Closing an energy window from both sides: 8 electrons in 6 orbitals of the molecule NN=CC=S

The molecule C₂H₄N₂S (SMILES NN=CC=S, with its heavy atoms numbered from the left). Bond lengths in Å: N1–N2 1.31; N1–H7 1.00. We keep 8 electrons in 6 localized RHF/6-31G orbitals, and freeze the other 38. Filled in the mean field: 1 = σ(N1–N2), 2 = σ(N1–H7), 3 = sp(N2), 4 = p(N1). Empty: 5 = σ*(N1–H7), 6 = σ*(N1–N2).

H = Σ h_pq E_pq + ½ Σ (pq|rs)(E_pq E_rs − δ_qr E_ps), where E_pq = a_p†a_q + b_p†b_q, and a and b annihilate up and down electrons. Our bounds are for this finite model, defined by these rounded integrals, with h_pq = h_qp, (pq|rs) = (qp|rs) = (rs|pq) and all others zero. Repulsion integrals under 10 were replaced by their mean field. All energies are in millihartree.
h11 = −4862, h22 = −4228, h33 = −3619, h44 = −3835, h55 = −2999, h66 = −3698, h12 = −210, h13 = −205, h15 = −16, h16 = −159, h23 = −39, h25 = −580, h26 = −109, h35 = −4, h36 = 190, h56 = −19
(11|11) = 809, (11|22) = 473, (11|33) = 516, (11|44) = 546, (11|55) = 437, (11|66) = 749, (22|22) = 779, (22|33) = 295, (22|44) = 542, (22|55) = 685, (22|66) = 487, (33|33) = 772, (33|44) = 331, (33|55) = 276, (33|66) = 543, (44|44) = 598, (44|55) = 485, (44|66) = 540, (55|55) = 672, (55|66) = 449, (66|66) = 751
(12|12) = 19, (13|13) = 28, (14|14) = 47, (15|15) = 18, (16|16) = 191, (24|24) = 51, (25|25) = 169, (26|26) = 27, (36|36) = 37, (45|45) = 22, (46|46) = 28, (56|56) = 21
(11|12) = 21, (11|13) = 15, (11|15) = −10, (11|25) = 117, (11|26) = 41, (11|36) = −43, (22|12) = 19, (22|13) = 11, (22|15) = 26, (22|16) = 118, (22|23) = −12, (22|25) = 62, (22|35) = 13, (22|36) = −29, (33|13) = 32, (33|16) = −138, (33|25) = 34, (33|26) = 29, (33|35) = −21, (44|12) = 19, (44|16) = 110, (44|25) = 129, (44|36) = −31, (44|56) = −11, (55|12) = 10, (55|15) = 21, (55|16) = 107, (55|23) = −11, (55|35) = 16, (55|36) = −26, (66|12) = 15, (66|13) = 10, (66|15) = −10, (66|16) = −11, (66|25) = 126, (66|26) = 32, (66|36) = −32
(12|15) = 14, (12|16) = 14, (12|25) = 14, (12|26) = 19, (12|56) = 15, (13|16) = −17, (13|36) = −25, (14|24) = 25, (14|45) = 11, (14|46) = 27, (15|26) = 14, (15|56) = 17, (16|25) = 53, (16|36) = −11, (16|56) = −10, (24|45) = 28, (24|46) = 16, (25|56) = −10, (26|56) = 19

We want a narrow window on the energy E of the lowest singlet. Is the lower bound or the trial state more at fault? The variational 2-RDM (two-electron reduced density matrix) lower bound, or bootstrap, is a semidefinite program. Its unknowns are the one- and two-body moments (expectation values), and it minimizes ⟨H⟩ under conditions that the true state meets. The moments that it finds, the minimizer, need not be those of any state. They can be taken real, and averaged over spin rotations and the changes of orbitals' signs that leave H unchanged. We start with the sum rules ⟨N⟩ = 8, ⟨E_pq N⟩ = 8⟨E_pq⟩ and ⟨S²⟩ = 0, and with ⟨O†O⟩ ≥ 0 for every O that removes two electrons (the P condition), adds two (Q) or moves one (G). At each step we try further conditions, going on to larger ones, up to a limit, if none gains much. We shortlist them by their results, and from that list keep the cheapest that gains at least two thirds as much as the best. We then try some larger trial states, and take the smallest that would gain more than that condition did. As if full CI were out of reach, we allow at most 89 coefficients.

For orbital 1, say, α1 = a1†a1, β1 = b1†b1, α1′ = 1 − α1, n1 = E11, m1 = 2 − n1, S1 is its spin, and z1 and s1 project on zero and single occupation. A configuration lists the number of electrons in each orbital. The upper bound comes from a cheap configuration-interaction (CI) trial state, here CI in the configurations 222200, 022202, 202220, 112211 and 220202, at −19640.659. Its main configurations, with their weights rounded down, are 222200 98.5%, 202220 0.68%, 022202 0.58%, 112211 0.11%, 220202 0.03%. We start from the minimizer's likeliest configuration, and add others, now and later, in order of their gains in perturbation theory. Numbers are computed in floating point unless they are called proved. Proved bounds are rounded outwards. Unproved energies and gains can be off by 1 in their last digit, as we round them so that they add up. Working uses the printed numbers, an expectation value given without working uses the unrounded moments, and a 0 may be a small number rounded.

Step 1. P, Q and G give −19644.008, which leaves a gap of 3.349. We show a few of the moments, rounded, in units of 10⁻⁴. We mostly pick ones that differ a lot from the trial state's, or that a test below depends on.
moment | meaning | trial state | minimizer
z2 | σ(N1–H7) empty | 69 | 78
m2n6 | holes in σ(N1–H7) times electrons in σ*(N1–N2) | 12 | 54
n5n6 | electrons in σ*(N1–H7) times electrons in σ*(N1–N2) | 12 | 57
S1·S2 | spin correlation of σ(N1–N2) and σ(N1–H7) | −5 | −6
S2·S6 | spin correlation of σ(N1–H7) and σ*(N1–N2) | 3 | 5
E52² | a pair from σ(N1–H7) to σ*(N1–H7) | −1646 | −1738
E61² | a pair from σ(N1–N2) to σ*(N1–N2) | −1516 | −1604
Against the trial state, the minimizer changes the terms of H that move no electrons by +5.02. Among the others, it saves most on moving a pair from σ(N1–N2) to σ*(N1–N2) (−1.68), then a pair from σ(N1–H7) to σ*(N1–H7) (−1.56), then a pair from p(N1) to σ*(N1–N2) (−0.95).
With K = n5 + n6 electrons excited, ⟨K(K − 1)⟩/⟨K⟩ would be 1 for double excitations alone. It is 1.00 in the trial state and 1.28 in the minimizer, whose excitations come in larger bunches.

Erdahl's T1 condition is ⟨O†O + OO†⟩ ≥ 0 for any sum O of products of three annihilators. The three-body terms cancel. T2 is like T1, but for products of a creator followed by two annihilators. The negative eigenvalues of the whole T1 matrix, over spin orbitals, add up to −88 in those units, with most weight on products of the orbitals 256 (15%), 125 (12%), 126 (12%) and 255 (11%). Those of T2 add up to −678, led by 1†25 (5%), 2†25 (5%), 5†16 (5%) and 6†16 (5%).

To find the numbered tests, we scan thousands of simple inequalities at the minimizer, and pick a few that it breaks, favouring short ones with a large estimated gain.

(1) The spin of σ*(N1–N2) can couple to σ(N1–H7) only while that holds one electron, and S2·S6 is −¾ in a singlet and ¼ in a triplet. So S2·S6 ≤ ¼ s2.
⟨¼ s2 − S2·S6⟩ = ¼(9) − 5 = −2.75, which is impossible. The trial state gives 0.

(2) The spin of σ(N1–H7) can't pair fully with σ(N1–N2) and σ*(N1–H7) at once. They have spin j ≤ 1, and its product with a spin ½ is at least −(j + 1)/2. So S2·(S1 + S5) ≥ −s2.
⟨s2 + S1·S2 + S2·S5⟩ = 9 + (−6) + (−6) = −3, which is impossible. The trial state gives 0.

T2′ extends T2 by letting each of its two squares add its own single annihilators, on any of the same orbitals, to O. Braces limit O to some orbitals. Three sets in braces give the orbitals for each of O's three factors. Doublet or quartet limits O to that spin. We can ask that a few orbitals have a positive reduced density matrix, with only the electron numbers and spins that the other orbitals can complete. Its higher moments are new unknowns, shared with any other condition on those orbitals.
A condition's cost is its number of Lagrange multipliers: one for an equation or inequality, and r(r + 1)/2 for each spin block with r rows, which makes 2034 for P, Q and G. Its least eigenvalue is that of its matrix at the current minimizer, in the moments' units, with a row for each distinct product of operators. Its gain is the rise in the bound when we add it and solve again. A density matrix has a row for each allowed state. Higher moments are chosen to make the least eigenvalue as large as possible, even where kept conditions share them.
To search for good orbitals for a type of condition, we estimate the gains of many choices, solve with up to three of the most promising, and list the best. Other candidates may just take the orbitals of a numbered test. In all we solve with 14 conditions, and list 7.
condition | cost | least eigenvalue | gain
(2) alone | 1 | – | 0.064
(1) alone | 1 | – | 0.052
density matrix of {2,6} | 15 | −1.9 | 0.072
T1 on {2,5,6} | 37 | −2.8 | 0.049
quartet T2 on {1,2,5,6} | 300 | −8.6 | 1.030
T2′ on {1,2}†{1,2}{5,6} | 336 | −9.4 | 0.650
T2 on {2,5,6}†{1,2}{5,6} | 378 | −9.5 | 0.824
We keep quartet T2 on {1,2,5,6}, and the gap falls to 2.319.

We can also lower the upper bound. The trial state has 6 coefficients, one for each spin-adapted configuration, and we try some with more.
trial state | coefficients | fall in energy
the same CI with 121202, 222002, 002222 and 202202 added | 10 | 1.333
multireference CISD (up to two electrons moved from 222200 or 202220) | 66 | 2.034
CI with at most two singly occupied orbitals | 75 | −0.739
CISDT (up to three electrons moved from 222200) | 85 | 1.781
We move to the same CI with 121202, 222002, 002222 and 202202 added, at −19641.992, and the gap falls to 0.986.

Step 2. The unit is now 10⁻⁵.
moment | meaning | trial state | minimizer
z4 | p(N1) empty | 22 | 45
m4n5 | holes in p(N1) times electrons in σ*(N1–H7) | 0 | 118
n5n6 | electrons in σ*(N1–H7) times electrons in σ*(N1–N2) | 140 | 301
S1·S4 | spin correlation of σ(N1–N2) and p(N1) | 0 | 6
E54² | a pair from p(N1) to σ*(N1–H7) | 0 | −2778

The negative eigenvalues of T1 add up to −137, led by 166 (22%), 255 (16%), 366 (11%) and 455 (10%). Those of T2 add up to −1893, led by 2†35 (6%), 3†12 (5%), 1†45 (4%) and 1†35 (4%).

(3) X = β1′ + α4′ − β4′ takes integer values, so X(X − 1) ≥ 0.
⟨½X(X − 1)⟩ = ⟨β4′ + β1′α4′ − β1′β4′ − α4′β4′⟩ = 45.8 + 7.1 − 11.4 − 44.9 = −3.4, which is impossible. The trial state gives 0.

(4) W = S4·S6 − 2 S1·S4 vanishes unless p(N1) has an unpaired electron. If only orbital 6 has one too, W ≥ −¾, and if only 1 has, W ≥ −½. If both have, W is −¼ in the quartet and ¼ ± ½√7 in the doublets. So, rounding down, W ≥ −(9/8) s4.
⟨(9/8) s4 + S4·S6 − 2 S1·S4⟩ = (9/8)(2) + (−6) − 2(6) = −15.75, which is impossible. The trial state gives 0.

We solve with 25 conditions, and list 9. From a long list like this one we also drop some at random, but never the best of all.
condition | cost | least eigenvalue | gain
(3) alone | 1 | – | 0.005
density matrix of {1,4} | 15 | −3.0 | 0.008
density matrix of {1,4,6} | 91 | −1.0 | 0.019
T2 on {2,5,6}†{1,2}{5,6} | 378 | −0.43 | 0.000
T2′ on {1,4,6} | 606 | −8.8 | 0.012
T1 on {1,2,3,4,6} | 875 | −13 | 0.059
T2′ on {1,2,3,4}†{5,6}{1,4,5,6} | 2040 | −11 | 0.091
all of T1 | 2695 | −18 | 0.130
quartet T2 on {1,2,4,5,6}†{1,3,4,5,6}{2,3,4,5,6} | 2850 | −16 | 0.154
The last addition has cut the gain of T2 on {2,5,6}†{1,2}{5,6} from 0.824 to 0.000. We keep all of T1, and the gap falls to 0.856.

trial state | coefficients | fall in energy
the same CI with 222020 and 112220 added | 12 | 0.329
CISD (up to two electrons moved from 222200) | 45 | 0.414
multireference CISD (up to two electrons moved from 222200, 202220 or 022202) | 84 | 0.709
CISDT (up to three electrons moved from 222200) | 85 | 0.448
We move to the same CI with 222020 and 112220 added, at −19642.321, and the gap falls to 0.527.

Step 3.
moment | meaning | trial state | minimizer
z4 | p(N1) empty | 35 | 40
m2m3 | holes in σ(N1–H7) times holes in sp(N2) | 0 | 53
m3n5 | holes in sp(N2) times electrons in σ*(N1–H7) | 0 | 60
E21 | an electron from σ(N1–N2) to σ(N1–H7) | 92 | 186
E24E41 | electrons from p(N1) to σ(N1–H7) and from σ(N1–N2) to p(N1) | 0 | −3
Against the trial state, the minimizer changes the terms of H that move no electrons by +1.29. Among the others, it saves most on moving an electron from σ(N1–N2) to σ(N1–H7) (−0.28), then a pair from σ(N1–N2) to σ*(N1–N2) (−0.28), then a pair from σ(N1–H7) to σ*(N1–H7) (−0.27).

The whole T1 matrix has hardly any negative part. The negative eigenvalues of T2 add up to −717, led by 1†35 (8%), 3†12 (7%), 2†35 (6%) and 3†16 (5%).

(5) This tests the amplitude for moving an electron from σ(N1–N2) to σ(N1–H7) with the T2′ operators u = b4†b1a4, v = α4′a2 and w = β4′a2, writing (u,v) for ⟨u†v + vu†⟩.
(u,u) = ⟨β1α4β4′ + β1′α4′β4⟩ = ⟨β4′ + β1′α4′ − β1′β4′ − α4′β4′⟩ = 0
(v,v) = ⟨α2α4′ + α2′α4′⟩ = ⟨α4′⟩ = 40
(w,w) = ⟨α2β4′ + α2′β4′⟩ = ⟨β4′⟩ = 40
(u,v) = ⟨a2†b4†b1a4⟩ = −1
(u,w) = ⟨−a2†b4†b1a4⟩ = 1
(v,w) = ⟨α4′β4′⟩ = 40
For O = 2u + v − w, (O,O) = 4(0) + 40 + 40 + 4(−1) − 4(1) − 2(40) = −8, which is impossible. The trial state gives 0.

We solve with 7 conditions, and list 6.
condition | cost | least eigenvalue | gain
(5) with any coefficients | 6 | −1.2 | 0.001
T2′ on {1,2,4} | 606 | −2.0 | 0.001
density matrices of {1,2,3,5} and {1,2,3,6} | 1014 | −0.86 | 0.058
quartet T2 on {1,2,4,5,6}†{1,3,4,5,6}{2,3,4,5,6} | 2850 | −4.5 | 0.056
T2 on {1,2,3,5,6}†{2,5,6}{1,2,3,5,6} | 6600 | −14 | 0.075
T2′ on {1,2,3,5,6}†{1,2,3,6}{1,2,3,5,6} | 9790 | −28 | 0.120
We keep T2′ on {1,2,3,5,6}†{1,2,3,6}{1,2,3,5,6}, and the gap falls to 0.407.

trial state | coefficients | fall in energy
the same CI with 112202 and 022220 added | 14 | 0.204
multireference CISD (up to two electrons moved from 222200 or 202220) | 66 | 0.372
multireference CISD (up to two electrons moved from 222200, 202220 or 022202) | 84 | 0.380
CISDT (up to three electrons moved from 222200) | 85 | 0.119
We move to the same CI with 112202 and 022220 added, at −19642.525, and the gap falls to 0.203.

We stop here, as the gap is under 0.3.

These three additions cost 12785. Leaving out each addition in turn would lose 0.000, 0.010 and 0.120. So quartet T2 on {1,2,5,6} could now be dropped. For comparison, with the last trial state, P, Q and G would leave 0.511 with all of T1 at a cost of 2695, or 0.195 with all of T2′ at a cost of 30201.

For the conditions that we kept, the Lagrange multipliers write H as a constant plus terms with nonnegative expectation values (a sum-of-squares certificate, too long to print). Rounding them and the trial state, checking in exact arithmetic and rounding the result outwards proves −19642.729 ≤ E ≤ −19642.525.
Evaluating the certificate in the trial state shows where the remaining gap is, rounded so as to add up: 0.004 in P, 0.022 in Q, 0.010 in all of T1 and 0.167 in T2′ on {1,2,3,5,6}†{1,2,3,6}{1,2,3,5,6}. The other conditions have under 0.001 each. Full CI, which is affordable here, gives −19642.714, so 0.189 of the gap is the trial state's own error.